Bounds on ground-state correlations in the infinite-U Hubbard model on the comb at n = 3/4

Spin-½ electrons move on an infinite one-dimensional lattice with sites A and B in each cell, and the operators c are projected so that no site is doubly occupied. Each cell's bonds, with the far end's cell offset in brackets, are of two types:
  α (backbone): A–A(1), with t = 1
  β (teeth): A–B, with t = 2
Coordination numbers are 3 for A, and 1 for B.

  H = −Σ_bonds t T_ij,

with T_ij = Σ_σ (c†_iσ c_jσ + h.c.) and n_i = n_i↑ + n_i↓. There are n = 3/4 electrons per site, or 3/2 per cell, and e is the ground-state energy per site. What can be proved about ⟨S(A0)·S(A1)⟩ and ⟨T(A0,A1)⟩, with S_i the spin at i, and about other local means, in any ground state averaged over the translations and point symmetries of H? Sites are named by position, so B1 is site B of cell 1.

Bounds and proved ranges are rounded outwards (lower ends down, upper ends up), and a tiny safety margin can shift even round values. Percentages and ratios come from the printed numbers.

Averaging also over spin rotations changes none of the means bounded here. The state's expectation values (moments) have the given density, and obey four more kinds of constraint. Minimizing and maximizing a mean over all symmetric moments that do so is a semidefinite program, whose dual certifies the range.

Positivity: ⟨O†O⟩ ≥ 0 for every O on one bond, and for all linear combinations of the following. Operators are taken from windows: those of radius 0 to 8, counted in bonds, around the site B0 hold 1, 2, 4, 8, …, 24 and 28 sites. The largest supplies c_i. That of radius 4 supplies S_i; n_i; c†_i c_j; c_i c_j; ñ_i c_j; S_i c_j; S_i S_j. Here a pair i, j is a bond; ñ_i = n_i − 2/3. Adjoints and all spin components are included. These involve 591 moments and give e ≥ −0.7235.

Energy: a ground state lies below every trial state. Uncorrelated sites, filled at random, have energy 0. A Fermi sea with one fixed spin direction on each site (a net spin of 0.38 per site) gives e ≤ −0.6890. Matrix-product states of bond dimension 16, 40 and 100 give e ≤ −0.6935, −0.6941 and −0.6943. So the moments' energy is held below −0.6943.

Stationarity: ⟨[H, O]⟩ = 0 for every number-conserving O. A search among O of low degree gave ten independent equations with no new moments, raising the bound to −0.7223. An example follows. We write S_ij = ½ c†_i σ c_j + h.c. (σ being the Pauli matrices).
O = Σ_σ c†_iσ c_jσ − h.c., with i = B0, j = A0, gives after merging equivalent terms
  −4⟨n(A0)⟩ + 4⟨n(B0)⟩ + 2⟨T(B0,A1)⟩ − ⟨n(A0) T(B0,A1)⟩ + 4⟨S(A0)·S(B0,A1)⟩ = 0.
From the best trial state's unrounded means these terms are about −2.712, 3.288, 0.192, −0.074 and −0.694, which cancel to three decimals. Without stationarity, the moments found at the lowest and highest ⟨S(A0)·S(A1)⟩ make it −0.49 and −0.36.

Stability: the state is a ground state of H − μN for some chemical potential μ, so ⟨O†[H − μN, O]⟩ ≥ 0. This is imposed for linear combinations of one-site operators from the window of radius 4. Since μ is unknown, they have to conserve N. For Hermitian O it is the sum rule ⟨[O, [H, O]]⟩ ≥ 0:
  O = n(A0) gives 2⟨T(A0,B0)⟩ + 2⟨T(A0,A1)⟩ ≥ 0.

The table has the proved ranges as constraints are added, and then as some are weakened again.
constraints | ⟨S(A0)·S(A1)⟩ | ⟨T(A0,A1)⟩ | seconds
single bonds and energy | −0.446 to 0.149 | 0.388 to 0.950 | <0.1
positivity and energy | −0.248 to 0.120 | 0.388 to 0.581 | 2
+ stationarity | −0.222 to 0.110 | 0.435 to 0.534 | 2
+ stability | −0.222 to 0.110 | 0.435 to 0.534 | 3
all four, with the mean-field ceiling −0.6890 | −0.229 to 0.113 | 0.422 to 0.535 | 3
no energy ceiling | −0.391 to 0.197 | −0.001 to 0.548 | 2
no energy ceiling and no stability | −0.391 to 0.197 | −0.548 to 0.548 | 2
For ⟨S(A0)·S(A1)⟩, stationarity narrows the range by 10%. With no ceiling it is 1.8 times as wide. For ⟨T(A0,A1)⟩, stationarity narrows the range by 49%. With no ceiling it is 5.5 times as wide, and there stability cuts 50% of the range.

With all constraints, the proved ranges are these, beside uncertified values.
mean | bonds apart | proved range | best trial state | mean field
⟨n(B0)⟩ | 0 | 0.811 to 0.843 | 0.822 | 0.824
⟨n(A0)⟩ | 0 | 0.657 to 0.689 | 0.678 | 0.676
⟨T(A0,A1)⟩ | 1 | 0.435 to 0.534 | 0.449 | 0.433
⟨T(A0,B0)⟩ | 1 | 0.427 to 0.477 | 0.470 | 0.473
⟨T(A0,A2)⟩ | 2 | −0.160 to 0.361 | 0.030 | −0.046
⟨T(A0,B1)⟩ | 2 | −0.367 to 0.244 | 0.096 | −0.295
⟨T(A0,A3)⟩ | 3 | −0.338 to 0.260 | −0.080 | −0.109
⟨S(A0)·S(A1)⟩ | 1 | −0.222 to 0.110 | −0.067 | 0.103
⟨S(A0)·S(B0)⟩ | 1 | −0.335 to 0.128 | −0.205 | 0.125
⟨S(A0)·S(A2)⟩ | 2 | −0.367 to 0.250 | −0.008 | 0.114
⟨S(A0)·S(B1)⟩ | 2 | −0.397 to 0.250 | −0.077 | 0.134
⟨n(A0) n(B0)⟩ | 1 | 0.499 to 0.521 | 0.503 | 0.501
⟨n(A0) n(A1)⟩ | 1 | 0.351 to 0.450 | 0.414 | 0.410
⟨n(A0) n(A2)⟩ | 2 | 0.384 to 0.515 | 0.458 | 0.457
⟨n(A0) n(B1)⟩ | 2 | 0.511 to 0.563 | 0.536 | 0.535
⟨n(A0) n(B2)⟩ | 3 | 0.511 to 0.598 | 0.556 | 0.557

The sign of the spin correlation is left open for ⟨S(A0)·S(A1)⟩, ⟨S(A0)·S(B0)⟩, ⟨S(A0)·S(A2)⟩ and ⟨S(A0)·S(B1)⟩. The ranges prove, for instance, ⟨n(B0)⟩ > ⟨n(A0)⟩ and ⟨n(A0) n(B0)⟩ > ⟨n(A0) n(A1)⟩. They exclude the mean-field value of ⟨T(A0,A1)⟩. The energy itself is known to 4.0% of the 0.6943 gained over the uncorrelated sites: −0.7223 ≤ e ≤ −0.6943.